Ground state of a quantum graph with one independent loop and four Dirichlet ends

The wires are AB, BC, BD, BE, DE, DF, FG, FH, FI, GJ, CO, CO, EO, GO of length 1. On each, the Hamiltonian is −d²/dx². At an end marked O, ψ = 0. At the vertices A to J, ψ is continuous and its outgoing slopes add up to zero. Bound the lowest level λ₁.

Bounds are rounded outwards (lower ones down, upper ones up), and the tabulated energies are rounded up. Gaps come from the printed bounds.

The total length is 14, and cutting AB, FH, FI or GJ would isolate a part from O, so rearrangement onto an interval with one free end gives λ₁ ≥ π²/784 ≥ 0.0125.

The torsion function w solves −w″ = 1. Its vertex values, named after the vertices, obey Σ(own − neighbour's)/ℓ = Σℓ/2, summed over a vertex's wires, of lengths ℓ:

2A − 2B = 1
−A + 4B − C − D − E = 2
−2B + 6C = 3
−2B + 6D − 2E − 2F = 3
−2B − 2D + 6E = 3
−D + 4F − G − H − I = 2
−2F + 6G − 2J = 3
−2F + 2H = 1
−2F + 2I = 1
−2G + 2J = 1

So (A, B, C, D, E, F, G, H, I, J) = (396, 357, 158, 420, 298, 488, 322, 527, 527, 361)/78.

wire | ℓ | w, with x from the first end | maximum | ∫w | ∫w²
AB | 1 | 66/13 − x²/2 | 66/13 at A | 4.910 | 24.13
BC | 1 | 119/26 − 80x/39 − x²/2 | 119/26 at B | 44/13 | 12.00
BD | 1 | 119/26 + 17x/13 − x²/2 | 70/13 at D | 5.064 | 25.70
BE | 1 | 119/26 − 10x/39 − x²/2 | 119/26 at B | 167/39 | 18.39
DE | 1 | 70/13 − 83x/78 − x²/2 | 70/13 at D | 4.686 | 22.16
DF | 1 | 70/13 + 107x/78 − x²/2 | 244/39 at F | 5.904 | 34.92
FG | 1 | 244/39 − 127x/78 − x²/2 | 244/39 at F | 5.276 | 28.21
FH | 1 | 244/39 + x − x²/2 | 6.756 at H | 257/39 | 43.45
FI | 1 | 244/39 + x − x²/2 | 6.756 at I | 257/39 | 43.45
GJ | 1 | 161/39 + x − x²/2 | 4.628 at J | 58/13 | 19.93
CO | 1 | 79/39 − 119x/78 − x²/2 | 79/39 at C | 1.096 | 1.54
CO | 1 | 79/39 − 119x/78 − x²/2 | 79/39 at C | 1.096 | 1.54
EO | 1 | 149/39 − 259x/78 − x²/2 | 149/39 at E | 1.994 | 5.19
GO | 1 | 161/39 − 283x/78 − x²/2 | 161/39 at G | 2.147 | 6.03

For a positive function, the least value of −w″/w is a lower bound (Barta), so λ₁ ≥ 1/max w ≥ 0.1480. As a trial state, w gives λ₁ ≤ ∫w/∫w² ≈ 57.48/286.6, at most 0.2006.

Grounding one more vertex (ψ = 0 there) gives a lowest level of at most λ₂. The new torsion function peaks at 35/6 for A, 85/18 for B, 25/4 for C, 19/6 for D, 4.968 for E, 16/5 for F, 4.237 for G, 4.051 for H, 4.051 for I and 5.405 for J. With D grounded it has A = 2, B = 3/2, C = 1, E = 1, F = 8/3, G = 7/3, H = 19/6, I = 19/6, J = 17/6 and peaks at H and at I, so Barta gives λ₂ ≥ 0.315.

With more digits, the energy of w is 57.481/286.65 ≈ 0.20053, and its variance is 14/286.65 − 0.20053² ≈ 0.00863. Temple's bound is 0.20053 − 0.00863/(0.315 − 0.20053), so λ₁ ≥ 0.1251, no better than Barta's 0.1480. Each further step solves −v″ = w and replaces w by v. The table gives its energy and variance, and Temple's bound both with λ₂ ≥ 0.315 and with λ₂ ≥ 0.54, which an exact count of levels proves.

step | upper | variance | lower, with 0.315 | with 0.54 | smaller gap/upper | time so far
1 | 0.2006 | 0.00863 | 0.1251 | 0.1751 | 13% | <1 ms
2 | 0.196044 | 0.000152 | 0.19476 | 0.19560 | 0.23% | 2 ms
3 | 0.1957464 | 1.44×10⁻⁵ | 0.195625 | 0.195704 | 0.022% | 4 ms
4 | 0.19571193 | 1.76×10⁻⁶ | 0.1956971 | 0.1957068 | 0.0026% | 6 ms